Three different atoms in a one-dimensional trap

Atoms A, B and C of masses 1, 1 and 1 move on a continuous line, each in a harmonic trap with ħ = ω = 1. Pairs repel by gδ(x − x′), with g(AB) = 1, g(AC) = 5 and g(BC) = 0.5. E is the second level of odd parity of the internal motion, without the centre of mass's ½.

Bounds are rounded outwards (lower ones down, upper ones up); a tiny safety margin can shift even round values. Gaps come from the printed numbers.

In mass-scaled coordinates this is a plane oscillator, where a pair of reduced mass μ makes a δ line of strength γ = g√μ: 1√(1/2) = 0.70711 for AB, 5√(1/2) = 3.5355 for AC and 0.5√(1/2) = 0.35355 for BC. Each ordering fills a wedge of angle φ, with cos²φ = (1/2) × (1/2)/1² = 1/4 (60.00°) for BAC, cos²φ = (1/2) × (1/2)/1² = 1/4 (60.00°) for ABC and cos²φ = (1/2) × (1/2)/1² = 1/4 (60.00°) for ACB. Free levels are 2, 2, 4, 4, 4, 4, 6, 6, …, and hard cores on all three pairs give 1 + 180°/60.00° in ABC, so 2 ≤ E ≤ 4.

In the free states with (1, 0) and (0, 1) quanta along and across AB, √π V = 0.70711 × [[1, 0], [0, 0]] + 3.5355 × [[1/4, 0.4330], [0.4330, 3/4]] + 0.35355 × [[1/4, −0.4330], [−0.4330, 3/4]] ≈ [[1.679, 1.378], [1.378, 2.917]], with eigenvalues 0.787 and 3.809, so first order estimates 2 + 3.809/√π = 4.149, beyond even the hard-core value.

Weinstein weakens each line by letting it act on only n Hermite modes. With G their free resolvent, each negative eigenvalue of 1/γ + G(ε) is a level lifted above ε. Take ε = 2.93 and the mode x exp(−x²/2), which leaves 1.43 for the motion across. On one line G = Γ(−0.465)/2Γ(0.035) = −0.06367. Between lines whose directions differ by θ, √π G = Σⱼ C(2j, j) 4⁻ʲ cos²ʲ⁻¹θ (cos²θ − 2j sin²θ)/(2j + 2 − ε):
AB and AC, θ = 60.00°: √(1/4) × [−1/0.93 − (5/8)/1.07 − (33/128)/3.07 − (85/1024)/5.07 − 0.0246/7.07 + …], so the whole series gives G = −0.49767
AB and BC, θ = 60.00°: √(1/4) × [−1/0.93 − (5/8)/1.07 − (33/128)/3.07 − (85/1024)/5.07 − 0.0246/7.07 + …], so G = −0.49767
AC and BC, θ = 180° − 60.00°: −√(1/4) × [−1/0.93 − (5/8)/1.07 − (33/128)/3.07 − (85/1024)/5.07 − 0.0246/7.07 + …], so G = 0.49767.
On AB, AC and BC, 1/γ + G = [[1.41421 − 0.06367, −0.49767, −0.49767], [−0.49767, 0.28284 − 0.06367, 0.49767], [−0.49767, 0.49767, 2.82843 − 0.06367]], with eigenvalues −0.0022, 1.27 and 3.06. Of two free levels under 2.93, one can stay, so E ≥ 2.93. At 2.98, [[1.396, −0.491, −0.491], [−0.491, 0.265, 0.491], [−0.491, 0.491, 2.811]] lifts zero of two, too few.

Rayleigh–Ritz with polynomials in each wedge's polar coordinates gives upper bounds. Gaps are relative to the shift from 2, about 0.953.
n | trial functions | lower | upper | gap | time
1 | 6 | 2.93 | 3.21 | 29% | 70 ms
2 | 18 | 2.9508 | 2.9541 | 0.35% | 70 ms
4 | 60 | 2.95236 | 2.95258 | 0.023% | 90 ms
8 | 126 | 2.952543 | 2.952573 | 0.0031% | 0.13 s
16 | 270 | 2.9525679 | 2.9525727 | 0.00050% | 0.25 s
32 | 432 | 2.95257186 | 2.95257264 | 8.2×10⁻⁵% | 0.72 s
So 2.95257186 ≤ E ≤ 2.95257264. Eight modes give 2.822 without AB (whose trial ⟨V⟩ is 0.141), 2.391 without AC (whose trial ⟨V⟩ is 0.260) and 2.916 without BC (whose trial ⟨V⟩ is 0.041).

The same methods enclose the other low levels of this symmetry.
level | free | bounds (lower at n = 8) | all cores hard
lowest | 2 | [2.370058, 2.370064] | 1 + 180°/60.00° ≈ 4.000 in BAC
third | 4 | [4.000000, 4.000001] | 1 + 180°/60.00° ≈ 4.000 in ACB
fourth | 4 | [4.324861, 4.324874] | 3 + 180°/60.00° ≈ 6.000 in BAC
fifth | 4 | [4.87519, 4.87530] | 3 + 180°/60.00° ≈ 6.000 in ABC
sixth | 4 | [4.937530, 4.937532] | 3 + 180°/60.00° ≈ 6.000 in ACB

Scaling all couplings:
g(AB), g(AC), g(BC) | lower at n = 16 | upper
0.1, 0.5, 0.05 | 2.1915456 | 2.1915457
0.5, 2.5, 0.25 | 2.6580684 | 2.6580701
2, 10, 1 | 3.2596486 | 3.2596577
10, 50, 5 | 3.791227 | 3.791240